Branching on symmetry in a 2-RDM bound: 8 electrons in 7 orbitals of peroxynitrous acid with its O1–O2–N angle at 120°

Peroxynitrous acid (HNO₃, SMILES OON=O, with its heavy atoms numbered from the left), with its O1–O2–N angle set to 120°. Bond lengths in Å: O1–O2 1.56; O2–N 1.21; N–O4 1.18. We keep 8 electrons in 7 localized RHF/cc-pVDZ orbitals, and freeze the other 24. Filled in the mean field: 1 = σ(O2–N), 2 = σ(O1–O2), 3 = p(O2), 4 = π(N–O4). Empty: 5 = π*(N–O4), 6 = σ*(O1–O2), 7 = σ*(O2–N).

H = Σ h_pq E_pq + ½ Σ (pq|rs)(E_pq E_rs − δ_qr E_ps), where E_pq = a_p†a_q + b_p†b_q, and a and b annihilate up and down electrons. Our bounds are for this finite model, defined by these rounded integrals, with h_pq = h_qp, (pq|rs) = (qp|rs) = (rs|pq) and all others zero. Repulsion integrals under 15 were replaced by their mean field. All energies are in millihartree.
h11 = −5354, h22 = −4041, h33 = −4321, h44 = −3093, h55 = −3166, h66 = −3365, h77 = −3667, h12 = −172, h16 = 60, h17 = −356, h26 = 761, h27 = −85, h34 = −174, h35 = 282, h45 = −402, h67 = −36
(11|11) = 937, (11|22) = 516, (11|33) = 676, (11|44) = 390, (11|55) = 519, (11|66) = 498, (11|77) = 796, (22|22) = 683, (22|33) = 539, (22|44) = 246, (22|55) = 315, (22|66) = 638, (22|77) = 463, (33|33) = 728, (33|44) = 304, (33|55) = 415, (33|66) = 518, (33|77) = 605, (44|44) = 612, (44|55) = 542, (44|66) = 251, (44|77) = 424, (55|55) = 588, (55|66) = 322, (55|77) = 548, (66|66) = 644, (66|77) = 461, (77|77) = 760
(12|12) = 33, (13|13) = 71, (15|15) = 19, (16|16) = 24, (17|17) = 193, (23|23) = 26, (26|26) = 215, (27|27) = 21, (34|34) = 15, (35|35) = 76, (36|36) = 20, (37|37) = 31, (45|45) = 161, (57|57) = 32, (67|67) = 26
(11|17) = 57, (11|26) = −172, (11|27) = 34, (11|34) = 36, (11|35) = −44, (11|45) = 119, (11|67) = 25, (22|12) = 41, (22|16) = −30, (22|17) = 107, (22|26) = −32, (22|35) = −92, (22|45) = 44, (33|12) = 17, (33|17) = 133, (33|26) = −181, (33|35) = −124, (33|45) = 74, (33|67) = 40, (44|17) = −76, (44|26) = −34, (44|27) = 22, (44|35) = 78, (44|45) = −72, (55|17) = −80, (55|26) = −70, (55|27) = 27, (55|34) = 19, (55|35) = 59, (55|45) = 42, (66|12) = 22, (66|16) = −18, (66|17) = 99, (66|35) = −83, (66|45) = 46, (66|67) = 19, (77|16) = 19, (77|26) = −152, (77|27) = 27, (77|34) = 33, (77|35) = −19, (77|45) = 118, (77|67) = 25
(12|16) = −25, (12|17) = 27, (12|67) = −18, (13|37) = 30, (13|57) = −32, (15|37) = −16, (15|57) = −16, (16|67) = 18, (17|26) = −66, (17|27) = −21, (17|34) = −21, (17|35) = −90, (17|45) = −34, (17|67) = 22, (23|36) = −21, (26|35) = 47, (26|45) = −22, (26|67) = −25, (27|67) = −18, (34|45) = 44, (35|67) = −16, (47|57) = 16

We want a narrow window on the energy E of the lowest singlet. Does symmetry help more than further positivity conditions? The variational 2-RDM (two-electron reduced density matrix) lower bound, or bootstrap, is a semidefinite program. Its unknowns are the one- and two-body moments (expectation values), and it minimizes ⟨H⟩ under conditions that the true state meets. The moments that it finds, the minimizer, need not be those of any state. They can be taken real, and averaged over spin rotations and the changes of orbitals' signs that leave H unchanged. We start with the sum rules ⟨N⟩ = 8, ⟨E_pq N⟩ = 8⟨E_pq⟩ and ⟨S²⟩ = 0, and with ⟨O†O⟩ ≥ 0 for every O that removes two electrons (the P condition), adds two (Q) or moves one (G). Our plan from the start is to branch on a symmetry. In the first step we compare that with some cheap conditions, and then we set a target for the gap. At each later step we try further conditions, going on to larger ones, up to a limit, if none gains much. We shortlist them by their results, and from that list keep the cheapest that meets the target, or else the cheapest that gains at least nine tenths as much as the best.

For orbital 1, say, α1 = a1†a1, β1 = b1†b1, α1′ = 1 − α1, n1 = E11, m1 = 2 − n1, S1 is its spin, and z1, s1 and d1 project on zero, single and double occupation. A configuration lists the number of electrons in each orbital. The upper bound comes from a trial state, here the lowest singlet eigenvector, at −20369.789. Its main configurations, with their weights rounded down, are 2222000 92.2%, 2220200 2.8%, 2022020 2.5%, 1212101 0.44%, 0222002 0.33%, 2202200 0.26%. Numbers are computed in floating point unless they are called proved. Proved bounds are rounded outwards. Unproved energies and gains can be off by 1 in their last digit, as we round them so that they add up. Working uses the printed numbers, an expectation value given without working uses the unrounded moments, and a 0 may be a small number rounded.

Step 1. P, Q and G give −20376.545, which leaves a gap of 6.756. We show a few of the moments, rounded, in units of 10⁻⁴. We mostly pick ones that differ a lot from the trial state's, or that a test below depends on.
moment | meaning | trial state | minimizer
d7 | σ*(O2–N) doubly occupied | 41 | 60
m3m4 | holes in p(O2) times holes in π(N–O4) | 14 | 219
m4n6 | holes in π(N–O4) times electrons in σ*(O1–O2) | 49 | 345
n5n6 | electrons in π*(N–O4) times electrons in σ*(O1–O2) | 83 | 426
S3·S7 | spin correlation of p(O2) and σ*(O2–N) | 8 | 22
E53² | a pair from p(O2) to π*(N–O4) | −1023 | −1295
E51E73 | electrons from σ(O2–N) to π*(N–O4) and from p(O2) to σ*(O2–N) | −350 | −47
Against the trial state, the minimizer changes the terms of H that move no electrons by +9.17. Among the others, it saves most on moving two electrons from σ(O2–N) and p(O2) to π*(N–O4) and σ*(O2–N) (−2.96), then a pair from p(O2) to π*(N–O4) (−2.07), then two electrons from σ(O1–O2) and p(O2) to π*(N–O4) and σ*(O1–O2) (−1.52).
With K = n5 + n6 + n7 electrons excited, ⟨K(K − 1)⟩/⟨K⟩ would be 1 for double excitations alone. It is 1.07 in the trial state and 1.69 in the minimizer, whose excitations come in larger bunches.

To find the numbered tests, we scan thousands of simple inequalities at the minimizer, and pick a few that it breaks, favouring short ones with a large estimated gain.

(1) W = S1·S7 − S3·S7 vanishes unless σ*(O2–N) has an unpaired electron. If only orbital 1 has one too, W ≥ −¾, and if only 3 has, W ≥ −¼. If both have, W is 0 in the quartet and ±½√3 in the doublets. So, rounding down, W ≥ −⅞ s7.
⟨⅞ s7 + S1·S7 − S3·S7⟩ = ⅞(67) + (−52) − 22 ≈ −15.4, which is impossible. The trial state gives 5.7. Mixing in 15.4/21.1 ≈ 73% of the trial state would repair it, so alone it can close at most that much of the gap.

Erdahl's T1 condition is ⟨O†O + OO†⟩ ≥ 0 for any sum O of products of three annihilators. The three-body terms cancel. T2 is like T1, but for products of a creator followed by two annihilators. Braces limit O to some orbitals. Three sets in braces give the orbitals for each of O's three factors. Doublet or quartet limits O to that spin. We can ask that a few orbitals have a positive reduced density matrix, with only the electron numbers and spins that the other orbitals can complete. Its higher moments are new unknowns, shared with any other condition on those orbitals.
A condition's cost is its number of Lagrange multipliers: one for an equation or inequality, and r(r + 1)/2 for each spin block with r rows, which makes 3724 for P, Q and G. Its least eigenvalue is that of its matrix at the current minimizer, in the moments' units, with a row for each distinct product of operators. Its gain is the rise in the bound when we add it and solve again. A density matrix has a row for each allowed state. Higher moments are chosen to make the least eigenvalue as large as possible, even where kept conditions share them.
To search for good orbitals for a type of condition, we estimate the gains of many choices, solve with up to three of the most promising, and list the best. Other candidates may just take the orbitals of a numbered test. In all we solve with 10 conditions, and list 6.
condition | cost | least eigenvalue | gain
(1) alone | 1 | – | 0.119
density matrix of {1,3,7} | 105 | −1.1 | 0.460
T2 on {1,7}†{3,4}{4,5} | 126 | −37 | 0.929
density matrices of {1,4,5} and {3,4,5} | 210 | −3.9 | 1.836
quartet T2 on {1,3,4,5} | 300 | −30 | 0.734
quartet T1 | 630 | −26 | 0.856

Now consider symmetry. Every term of H changes the number of electrons in {3,4,5} by an even amount, so an eigenstate can be taken to have a definite parity there, which is that of the number of singly occupied orbitals.
{3,4,5} is even in the trial state, which requires four inequalities. The minimizer does worst on s3 + s4 − s5 ≥ 0, with ⟨s3 + s4 − s5⟩ = 103 + 75 − 106 = 72, which passes this test.

We can add the density matrix of such a set with both parities, or branch: solve once with only its even states and once with only its odd ones, and take the lower of the two bounds.
orbitals | both parities | even | odd | gain
{3,4,5} | −20374.969 | −20374.842 | −20117.394 | 1.703
As planned, we branch on {3,4,5}, which gains less than the best of the conditions above, even though we put a low cap on their cost. The density matrix with both parities already gives 1.576 of that gain. Adding all of T1 instead would gain 4.463 at a cost of 6958. The odd branch is already above the trial state, so only the even one needs more work, and its gap is 5.053. We set a target of 0.7. From now on, a density matrix keeps only the states that can occur in that branch.

Step 2.
moment | meaning | trial state | minimizer
d7 | σ*(O2–N) doubly occupied | 41 | 58
m1m4 | holes in σ(O2–N) times holes in π(N–O4) | 13 | 140
m4n7 | holes in π(N–O4) times electrons in σ*(O2–N) | 14 | 113
n6n7 | electrons in σ*(O1–O2) times electrons in σ*(O2–N) | 28 | 207
E51E73 | electrons from σ(O2–N) to π*(N–O4) and from p(O2) to σ*(O2–N) | −350 | −51
⟨K(K − 1)⟩/⟨K⟩ is 1.47, against 1.07 in the trial state.

(2) An odd number of electrons in π(N–O4), π*(N–O4) and σ*(O2–N) leaves a net spin. With Y = m4 − n5 − n7 + 1 and T = S4 + S5 + S7, Y + 2Tz is odd, so its square is at least 1, and averaging over rotations gives 3Y² + 4T² ≥ 3.
⟨Y²⟩ = ⟨1 + 3 m4 − n5 − n7 + 2 z4 + 2 d5 + 2 d7 − 2 m4n5 − 2 m4n7 + 2 n5n7⟩ = 10000 + 3(659) − 830 − 179 + 2(305) + 2(356) + 2(58) − 2(1284) − 2(113) + 2(92) = 9796
⟨T²⟩ = ⟨¾ s4 + ¾ s5 + ¾ s7 + 2 S4·S5 + 2 S4·S7 + 2 S5·S7⟩ = ¾(50) + ¾(118) + ¾(63) + 2(−26) + 2(6) + 2(−23) ≈ 87
⟨3Y² + 4T² − 3⟩ = 3(9796) + 4(87) − 30000 = −264, which is impossible. The trial state gives 222.

(3) This tests the amplitude for moving a pair from σ(O1–O2) to σ*(O1–O2) with the T2 operators u = a7†a2a6, v = b6†a2b7 and w = b2†a6b7, writing (u,v) for ⟨u†v + vu†⟩.
(u,u) = ⟨α2α6α7′ + α2′α6′α7⟩ = ⟨½ n6 − ¼ m2n6 + ¼ m2n7 − ¼ n6n7 + ⅓ S2·S6 − ⅓ S2·S7 − ⅓ S6·S7⟩ = ½(658) − ¼(1180) + ¼(99) − ¼(207) + ⅓(−39) − ⅓(3) − ⅓(−2) ≈ −6.3, which is already impossible
(v,v) = ⟨α2β6′β7 + α2′β6β7′⟩ = ⟨½ n7 + ¼ m2n6 − ¼ m2n7 − ¼ n6n7 + ⅓ S2·S6 − ⅓ S2·S7 − ⅓ S6·S7⟩ = ½(179) + ¼(1180) − ¼(99) − ¼(207) + ⅓(−39) − ⅓(3) − ⅓(−2) ≈ 295
(w,w) = ⟨β2′α6β7 + β2α6′β7′⟩ = ⟨1 − ½ m2 − ½ n6 − ½ n7 + ¼ m2n6 + ¼ m2n7 + ¼ n6n7 + ⅓ S2·S6 − ⅓ S2·S7 − ⅓ S6·S7⟩ = 10000 − ½(619) − ½(658) − ½(179) + ¼(1180) + ¼(99) + ¼(207) + ⅓(−39) − ⅓(3) − ⅓(−2) ≈ 9630
(u,v) = ⟨a7†b7†b6a6⟩ = ⟨½ E76²⟩ = ½(117) = 58.5
(u,w) = ⟨−a7†b7†b2a2⟩ = ⟨−½ E72²⟩ = −½(−429) = 214.5
(v,w) = ⟨−a6†b6†b2a2⟩ = ⟨−½ E62²⟩ = −½(−3248) = 1624
For O = 16u − 8v + w, (O,O) = 256(−6.3) + 64(295) + 9630 − 256(58.5) + 32(214.5) − 16(1624) ≈ −7199, which is impossible. The trial state gives 4085.

(4) The spin of σ*(O2–N) can't pair fully with σ(O2–N) and π*(N–O4) at once. They have spin j ≤ 1, and its product with a spin ½ is at least −(j + 1)/2. So S7·(S1 + S5) ≥ −s7.
⟨s7 + S1·S7 + S5·S7⟩ = 63 + (−50) + (−23) = −10, which is impossible. The trial state gives 12.1.

T2′ extends T2 by letting each of its two squares add its own single annihilators, on any of the same orbitals, to O.
We solve with 17 conditions, and list 9.
condition | cost | least eigenvalue | gain
(2) for every choice of orbitals | 35 | – | 0.167
density matrix of {2,6,7} | 105 | −3.2 | 0.610
density matrix of {1,5,7} | 105 | −1.2 | 0.302
(4) for every choice of orbitals | 105 | – | 0.050
T2 on {1,7}†{3,4}{4,5} | 126 | −28 | 0.507
quartet T2 on {2,6,7}†{1,6,7}{2,6,7} | 171 | −25 | 0.932
T2 on {2,6,7}†{2,6}{6,7} | 276 | −25 | 0.480
T2′ on {1,3,4,5,7}†{7}{1,3} | 520 | −21 | 0.651
T1 on {1,5}{2,4,7}{3,5,7} | 587 | −30 | 0.918
We keep quartet T2 on {2,6,7}†{1,6,7}{2,6,7}, and the gap falls to 4.121.

Step 3.
moment | meaning | trial state | minimizer
m1n5 | holes in σ(O2–N) times electrons in π*(N–O4) | 67 | 132
m1n7 | holes in σ(O2–N) times electrons in σ*(O2–N) | 220 | 255
m3n6 | holes in p(O2) times electrons in σ*(O1–O2) | 43 | 148
n5n6 | electrons in π*(N–O4) times electrons in σ*(O1–O2) | 83 | 201
E51E73 | electrons from σ(O2–N) to π*(N–O4) and from p(O2) to σ*(O2–N) | −350 | −93
⟨K(K − 1)⟩/⟨K⟩ is 1.30, against 1.07 in the trial state.

(5) An odd number of electrons in σ(O2–N), π*(N–O4) and σ*(O2–N) leaves a net spin. With Y = m1 − n5 − n7 + 1 and T = S1 + S5 + S7, Y + 2Tz is odd, so 3Y² + 4T² ≥ 3.
⟨Y²⟩ = ⟨1 + 3 m1 − n5 − n7 + 2 z1 + 2 d5 + 2 d7 − 2 m1n5 − 2 m1n7 + 2 n5n7⟩ = 10000 + 3(166) − 827 − 174 + 2(48) + 2(355) + 2(51) − 2(132) − 2(255) + 2(78) = 9787
⟨T²⟩ = ⟨¾ s1 + ¾ s5 + ¾ s7 + 2 S1·S5 + 2 S1·S7 + 2 S5·S7⟩ = ¾(70) + ¾(117) + ¾(71) + 2(20) + 2(−50) + 2(−21) = 91.5
⟨3Y² + 4T² − 3⟩ = 3(9787) + 4(91.5) − 30000 = −273, which is impossible. The trial state gives 29.3.

We solve with 22 conditions, and list 11.
condition | cost | least eigenvalue | gain
(5) alone | 1 | – | 0.079
(5) for every choice of orbitals | 35 | – | 0.079
density matrix of {1,3,7} | 105 | −0.96 | 0.335
quartet T2 on {1,3,4}†{1,5,7}{3,5,7} | 171 | −19 | 0.430
density matrices of {1,3,7}, {1,4,5}, {1,4,7} and {1,5,7} | 420 | −1.1 | 0.471
T1 on {1,5}{2,4,7}{3,5,7} | 587 | −19 | 0.499
T2′ on {1,3,4,7}†{7}{1,3,4} | 606 | −22 | 0.474
T1 on {6,7}{1,2,7}{3,4,5} | 681 | −25 | 0.762
T1 on {1,3,4,5,7} | 875 | −21 | 0.705
T2′ on {1,3,4,5,7}†{7}{1,2,3} | 1023 | −23 | 0.585
quartet T2 on {1,3,4,5,7}†{1,3,5,7}{2,3,5,7} | 1275 | −20 | 0.941
We keep quartet T2 on {1,3,4,5,7}†{1,3,5,7}{2,3,5,7}, and the gap falls to 3.180.

Step 4.
moment | meaning | trial state | minimizer
m1m4 | holes in σ(O2–N) times holes in π(N–O4) | 13 | 53
m1n7 | holes in σ(O2–N) times electrons in σ*(O2–N) | 220 | 240
m3n6 | holes in p(O2) times electrons in σ*(O1–O2) | 43 | 135
n5n6 | electrons in π*(N–O4) times electrons in σ*(O1–O2) | 83 | 165
E62E53 | electrons from σ(O1–O2) to σ*(O1–O2) and from p(O2) to π*(N–O4) | −965 | −1107
Against the trial state, the minimizer changes the terms of H that move no electrons by +6.33. Among the others, it saves most on moving two electrons from σ(O1–O2) and p(O2) to π*(N–O4) and σ*(O1–O2) (−1.34), then two electrons from σ(O2–N) and p(O2) to π*(N–O4) and σ*(O2–N) (−1.22), then an electron from σ(O1–O2) to σ*(O1–O2) (−0.78).
⟨K(K − 1)⟩/⟨K⟩ is 1.25, against 1.07 in the trial state.

(6) This tests the amplitude for moving an electron from p(O2) to π(N–O4) with the T2 operators u = a3†a1a7, v = a4†a1a7, w = b1†b3a7 and x = b3†a1b7.
(u,u) = ⟨α1α3′α7 + α1′α3α7′⟩ = ⟨½ m1 − ¼ m1m3 − ¼ m1n7 + ¼ m3n7 − ⅓ S1·S3 + ⅓ S1·S7 − ⅓ S3·S7⟩ = 10
(v,v) = ⟨α1α4′α7 + α1′α4α7′⟩ = ⟨½ m1 − ¼ m1m4 − ¼ m1n7 + ¼ m4n7 − ⅓ S1·S4 + ⅓ S1·S7 − ⅓ S4·S7⟩ = 3
(w,w) = ⟨β1′β3α7 + β1β3′α7′⟩ = ⟨½ m3 − ¼ m1m3 + ¼ m1n7 − ¼ m3n7 − ⅓ S1·S3 + ⅓ S1·S7 − ⅓ S3·S7⟩ = 101
(x,x) = ⟨α1β3′β7 + α1′β3β7′⟩ = ⟨½ m1 − ¼ m1m3 − ¼ m1n7 + ¼ m3n7 + ⅓ S1·S3 − ⅓ S1·S7 − ⅓ S3·S7⟩ = 33
(u,v) = ⟨a4†a3α1′ − a4†a3α7⟩ = ⟨⅙ E43m1 − ⅙ E43n7 + ⅙ E41E13 + ⅙ E73E47⟩ = 8
(u,w) = ⟨a3†b3†b1a1⟩ = ⟨½ E31²⟩ = 23
(u,x) = ⟨a3†b7†b3a7⟩ = ⟨−⅔ S3·S7⟩ = −9
(v,w) = ⟨a4†b3†b1a1⟩ = ⟨½ E31E41⟩ = −1
(v,x) = ⟨a4†b7†b3a7⟩ = ⟨⅙ E43n7 + ⅓ E73E47⟩ = 2
(w,x) = 0
For O = 4u − 4v − w + x, (O,O) = 16(10) + 16(3) + 101 + 33 − 32(8) − 8(23) + 8(−9) + 8(−1) − 8(2) − 2(0) = −194, which is impossible. The trial state gives 107.

We solve with 21 conditions, and list 11.
condition | cost | least eigenvalue | gain
T2 on {1,3,4}†{7}{1,3} | 99 | −8.9 | 0.040
density matrix of {1,2,6,7} | 462 | −0.60 | 0.581
quartet T2 on {2,3,5}†{2,5,6,7}{3,5,6,7} | 465 | −19 | 0.106
density matrix of {1,3,4,7} | 861 | −0.22 | 0.113
T1 on {1,5,7}{3,4,5}{3,6,7} | 1099 | −15 | 0.267
T2′ on {1,2,3,4}†{1,7}{1,2,3} | 1695 | −11 | 0.066
T1 on {1,2,3,5,6,7} | 2695 | −18 | 0.648
T2′ on {2,3,4}†{5,6,7}{1,3,4,5} | 4047 | −12 | 0.170
quartet T2 on {1,2,3,4,6,7}†{1,3,5,6,7}{2,3,5,6,7} | 4095 | −19 | 0.490
all of T1 | 6958 | −32 | 1.281
quartet T2 on {1,2,3,4,5,7}†{1,3,4,5,6,7}{2,3,4,5,6,7} | 8001 | −27 | 0.930
We keep all of T1, and the gap falls to 1.899.

Step 5.
moment | meaning | trial state | minimizer
m2n5 | holes in σ(O1–O2) times electrons in π*(N–O4) | 83 | 118
m4n6 | holes in π(N–O4) times electrons in σ*(O1–O2) | 49 | 93
n5n6 | electrons in π*(N–O4) times electrons in σ*(O1–O2) | 83 | 129
E51E73 | electrons from σ(O2–N) to π*(N–O4) and from p(O2) to σ*(O2–N) | −350 | −293
E62E53 | electrons from σ(O1–O2) to σ*(O1–O2) and from p(O2) to π*(N–O4) | −965 | −1042

We solve with 5 conditions, and list 4.
condition | cost | least eigenvalue | gain
density matrix of {1,2,6,7} | 462 | −0.16 | 0.126
density matrices of {1,2,3,7} and {1,2,6,7} | 1328 | −0.16 | 0.234
quartet T2 on {1,2,3,5,6,7}†{1,3,4,5,6,7}{2,3,4,5,6,7} | 8001 | −4.8 | 0.249
T2′ on {1,2,3,4,5}†{3,5,6,7}{3,4,5,6,7} | 10320 | −13 | 0.474
We keep T2′ on {1,2,3,4,5}†{3,5,6,7}{3,4,5,6,7}, and the gap falls to 1.425.

Step 6.
moment | meaning | trial state | minimizer
n6 | electrons in σ*(O1–O2) | 599 | 626
m1n6 | holes in σ(O2–N) times electrons in σ*(O1–O2) | 29 | 57
n6n7 | electrons in σ*(O1–O2) times electrons in σ*(O2–N) | 28 | 55
E62² | a pair from σ(O1–O2) to σ*(O1–O2) | −3226 | −3252
E71E62 | electrons from σ(O2–N) to σ*(O2–N) and from σ(O1–O2) to σ*(O1–O2) | 779 | 820

We solve with 3 conditions, and list 2.
condition | cost | least eigenvalue | gain
density matrix of {1,2,6,7} | 462 | −0.26 | 0.132
quartet T2 on {1,2,3,5,6,7}†{1,3,4,5,6,7}{2,3,4,5,6,7} | 8001 | −4.5 | 0.161
We keep quartet T2 on {1,2,3,5,6,7}†{1,3,4,5,6,7}{2,3,4,5,6,7}, and the gap falls to 1.264.

We stop here, at our limit of six steps.

The bound falls short of the target. Without branching, the same additions and the density matrix of {3,4,5} with both parities would leave 1.282. For comparison, the even branch would leave 2.055 with all of T1 at a cost of 6958, or 0.283 with all of T2′ at a cost of 74781.

For the conditions that we kept, the Lagrange multipliers write H as a constant plus terms with nonnegative expectation values (a sum-of-squares certificate, too long to print). Rounding them and the trial state, checking in exact arithmetic and rounding the result outwards proves that the odd branch is at least −20117.395, and that −20371.053 ≤ E ≤ −20369.789.
Evaluating the certificate in the trial state shows where the remaining gap is, rounded so as to add up: 0.016 in P, 0.071 in Q, 0.582 in G, 0.018 in the density matrix of {3,4,5}, 0.217 in all of T1, 0.195 in T2′ on {1,2,3,4,5}†{3,5,6,7}{3,4,5,6,7} and 0.165 in quartet T2 on {1,2,3,5,6,7}†{1,3,4,5,6,7}{2,3,4,5,6,7}. The other conditions have under 0.001 each.